A ground-state bootstrap for the XZ chain in a field

Each site n ∈ ℤ has a spin ½, with Pauli matrices Xₙ, Yₙ, Zₙ, and

H = Σₙ [−XₙXₙ₊₁ − 1.5 ZₙZₙ₊₁ − 0.5 Zₙ].

Without a trial state, bound ⟨XₙXₙ₊₁⟩ and the energy per site, e, in every translation-invariant ground state.

Bounds are rounded outwards (lower ones down, upper ones up). Widths and percentages come from the printed bounds.

A ground state is stationary and no local operator A can lower its energy, so ⟨[H, A]⟩ = 0 and ⟨A†[H, A]⟩ ≥ 0. Here

[H, Xₙ] = 2i(−0.5Yₙ − 1.5Zₙ₋₁Yₙ − 1.5YₙZₙ₊₁),
[H, Yₙ] = 2i(0.5Xₙ − Xₙ₋₁Zₙ + 1.5Zₙ₋₁Xₙ + 1.5XₙZₙ₊₁ − ZₙXₙ₊₁),
[H, Zₙ] = 2i(Xₙ₋₁Yₙ + YₙXₙ₊₁).

A semidefinite program over locally translation-invariant density matrices on three spins gives only ⟨XₙXₙ₊₁⟩ ≥ −1. Each line adds one equation, or the real part of one inequality, rescaled and with its strings translated to the origin. It was picked for its gain and brevity, from up to 12 violated ones tried at that step. Its value at the previous optimum and the program's new bound follow. Any last steps that gained almost nothing are left out.
- A = 3Z₁ − iY₁X₂: ⟨Z₁ + 20X₁X₂ + 3Z₁Z₂ − 6X₁X₃⟩ ≥ 6 (was −26.00), and now ⟨XₙXₙ₊₁⟩ ≥ −0.042.
- A = X₁X₂ + Y₁Y₂ − 2Z₁Z₂: ⟨5X₁X₂ + 3Z₁Z₂ + 4X₁X₃ − 3Z₁Z₃⟩ ≥ 0 (was −4.91), and now ⟨XₙXₙ₊₁⟩ ≥ 0.054.
- A = 2X₁X₂ + iY₁X₂ − Y₁Y₂: ⟨Z₁ + 4X₁X₂ + 15Z₁Z₂ + 12Z₁Z₃ − 2X₁X₂Z₃ − 9Z₁Z₂Z₃⟩ ≥ 3 (was −11.38), and now ⟨XₙXₙ₊₁⟩ ≥ 0.063.
- A = 2X₁X₂ + iX₁Y₂ + iY₁X₂: ⟨2Z₁ − 2X₁X₂ + Y₁Y₂ − 7Z₁Z₂ − 3Z₁Z₃ + 6Z₁Z₂Z₃⟩ ≤ −2 (was 0.42), and now ⟨XₙXₙ₊₁⟩ ≥ 0.073.

Starting afresh from ⟨XₙXₙ₊₁⟩ ≤ 1:
- A = X₁ + X₂ + iY₁Z₂: ⟨Z₁ − 2X₁X₂ − 6Y₁Y₂ + 18Z₁Z₂ − 6Z₁Z₃⟩ ≥ 6 (was −2.00), and now ⟨XₙXₙ₊₁⟩ ≤ 0.940.
- A = X₁Y₂: ⟨2Z₁ − X₁X₂ + Y₁Y₂ − 3X₁X₂Z₃ + 2X₁Z₂X₃ + 3Z₁Y₂Y₃⟩ = 0 (was −1.35), and now ⟨XₙXₙ₊₁⟩ ≤ 0.907.

Starting afresh from e ≤ 1.810:
- A = Y₁ − iX₁Z₂: ⟨4X₁X₂ + 2Y₁Y₂ + 6Z₁Z₂ − 3Z₁Z₃⟩ ≥ 3 (was −10.14), and now e ≤ 0.143.
- A = 2Z₁ − iX₁Y₂ − 2iY₁X₂: ⟨9Z₁ + 18X₁X₂ − 4Y₁Y₂ + 11Z₁Z₂ − 8X₁X₃ + 12Z₁Z₃⟩ ≥ 8 (was −22.04), and now e ≤ −0.560.
- A = X₁X₂ − 2Y₁Y₂ + 2Z₁Z₂: ⟨9Z₁ + 16X₁X₂ + 15Z₁Z₂ + 16X₁X₃ + 12Z₁Z₃⟩ ≥ 0 (was −6.74), and now e ≤ −0.574.

The state may be averaged over complex conjugation and over the Pauli strings that commute with H, which settles many equations. With the remaining ones that fit the window (for single strings A within it), and the inequalities of all A on k adjacent spins, the bounds are as follows. Widths are those of e, relative to the estimate |e| ≈ 2.12597 from the trial state below.

spins | k | equations | ⟨XₙXₙ₊₁⟩ | e | width / |e| | time
3 | 2 | 2 | 0.151 to 0.796 | −2.155 to −0.895 | 59% | 0.1 s
4 | 3 | 10 | 0.223 to 0.563 | −2.141 to −1.252 | 42% | 0.2 s
5 | 3 | 44 | 0.242 to 0.306 | −2.129 to −1.962 | 7.9% | 0.7 s
6 | 3 | 184 | 0.249 to 0.274 | −2.12696 to −2.070 | 2.7% | 10 s

A matrix-product state of bond dimension 16 has ⟨XₙXₙ₊₁⟩ = 0.2540 and proves e ≤ −2.12597. On six spins:

conditions | ⟨XₙXₙ₊₁⟩
equations only | −0.820 to 0.753
equations, k = 1 | −0.001 to 0.749
equations, k = 2 | 0.218 to 0.603
equations, k = 3 | 0.249 to 0.274
e ≤ −2.12597 only | 0.235 to 0.284
equations, k = 3, e ≤ −2.12597 | 0.2536 to 0.2602

The interval from commutators, of width 0.025, is 2.0 times narrower than the one from the trial energy, of width 0.049. On six spins positivity alone gives e ≥ −2.12696, and commutators add nothing to these digits. Without a trial state, the best bounds are 0.249 ≤ ⟨XₙXₙ₊₁⟩ ≤ 0.274 and −2.12696 ≤ e ≤ −2.070. They come from the first table's row for six spins. The programs' certificates are not printed.